Four strictly correlated electrons in a row of three model atoms

On a continuous line, the density ρ is a sum of normalized peaks, with weights 1 for exp(−2|x|), 1.1 for exp(−1.5|x − 5|) and 1.9 for exp(−2|x − 11|). Pairs at distance d repel with w = 1/(d + 1). V is the least mean repulsion of any plan, a joint distribution of the four positions with density ρ.

Bounds on the repulsion are rounded outwards (lower ones down, upper ones up), but the terms of a sum to the nearest. Gaps come from the printed numbers.

Let N(x) be the mean number to the left of x. For falling, convex w, Seidl's plan is optimal (Colombo, De Pascale and Di Marino): draw t uniformly from (0, 1), and put the electrons where N(x) = t, t + 1, t + 2 and t + 3. It keeps the count in every interval as steady as whole numbers allow. Here the electrons' territories meet at x = 2.12, 6.14 and 10.97.

To bound its energy, cut t into K equal slices. Since w is convex, a pair's mean repulsion in a slice is at least w at its mean distance (Jensen), and at most the chord of w there, drawn across all distances that the positions' ranges allow (w at the least, if they are unbounded). For K = 5, with the chords from unrounded positions:
t | ranges of the positions | mean positions | repulsion ≥ | ≤
0 to 0.2 | −∞ to −0.46, 2.12 to 4.33, 6.14 to 9.88, 10.97 to 11.09 | −0.96, 3.70, 8.09, 11.03 | 0.1767 + 0.0995 + 0.0770 + 0.1855 + 0.1200 + 0.2538 ≥ 0.912 | 1.195
0.2 to 0.4 | −0.46 to −0.11, 4.33 to 4.79, 9.88 to 10.42, 11.09 to 11.23 | −0.265, 4.583, 10.199, 11.154 | 0.1710 + 0.0872 + 0.0805 + 0.1511 + 0.1321 + 0.5115 ≥ 1.133 | 1.151
0.4 to 0.6 | −0.11 to 0.11, 4.79 to 5.06, 10.42 to 10.68, 11.23 to 11.43 | 0.000, 4.932, 10.562, 11.324 | 0.1686 + 0.0865 + 0.0811 + 0.1508 + 0.1353 + 0.5675 ≥ 1.189 | 1.201
0.6 to 0.8 | 0.11 to 0.46, 5.06 to 5.40, 10.68 to 10.85, 11.43 to 11.78 | 0.264, 5.219, 10.768, 11.586 | 0.1679 + 0.0869 + 0.0812 + 0.1527 + 0.1357 + 0.5501 ≥ 1.174 | 1.187
0.8 to 1 | 0.46 to 2.12, 5.40 to 6.14, 10.85 to 10.97, 11.78 to ∞ | 0.918, 5.704, 10.913, 12.279 | 0.1728 + 0.0910 + 0.0809 + 0.1611 + 0.1320 + 0.4227 ≥ 1.060 | 1.233

Averaging over the slices, with the last upper bound standing for V in gap/V:
K | V ≥ | V ≤ | gap/V | time
1 | 1.05 | 2.94 | 171% | 0.01 s
2 | 1.06 | 1.47 | 37% | 0.02 s
5 | 1.0936 | 1.1934 | 9.0% | 0.03 s
20 | 1.1050 | 1.1162 | 1.0% | 0.1 s
100 | 1.10592 | 1.10697 | 0.095% | 0.5 s
500 | 1.106005 | 1.106131 | 0.011% | 3 s

The dual certificate is the Kantorovich potential u, whose slope at x is the leftward force from the other electrons when one is at x. With u(−∞) = 0, uncertified and from unrounded positions:
x | ρ | N(x) | the others | u′ | u
−1 | 0.14 | 0.068 | 3.6, 6.9, 11.0 | 0.05 | 0.43
0 | 1.0 | 0.500 | 4.9, 10.6, 11.3 | 0.04 | 0.47
1 | 0.14 | 0.934 | 5.8, 10.9, 12.3 | 0.04 | 0.51
2 | 0.027 | 0.997 | 6.1, 11.0, 13.9 | 0.05 | 0.56
3 | 0.044 | 1.026 | −1.5, 6.3, 11.0 | 0.03 | 0.59
4 | 0.18 | 1.123 | −0.7, 9.2, 11.0 | 0.01 | 0.62
5 | 0.83 | 1.550 | 0.1, 10.6, 11.4 | 0.01 | 0.63
6 | 0.18 | 1.977 | 1.5, 11.0, 12.9 | 0.01 | 0.65
7 | 0.042 | 2.073 | −1.0, 3.7, 11.0 | −0.03 | 0.62
8 | 0.014 | 2.096 | −0.8, 3.8, 11.0 | 0.01 | 0.61
9 | 0.037 | 2.116 | −0.7, 4.0, 11.0 | 0.07 | 0.65
10 | 0.26 | 2.228 | −0.4, 4.4, 11.1 | 0.20 | 0.78
11 | 1.9 | 3.050 | −1.2, 3.4, 6.6 | −0.05 | 1.02
12 | 0.26 | 3.871 | 0.7, 5.6, 10.9 | −0.25 | 0.72
13 | 0.035 | 3.983 | 1.6, 6.0, 11.0 | −0.13 | 0.54

Moving the peaks, with their shapes fixed (K = 200):
centres | V ≥ | V ≤
0, 2.5, 5.5 | 1.59941 | 1.59994
0, 3.75, 8.25 | 1.28454 | 1.28499
0, 7.5, 16.5 | 0.91290 | 0.91339
0, 10, 22 | 0.81039 | 0.81097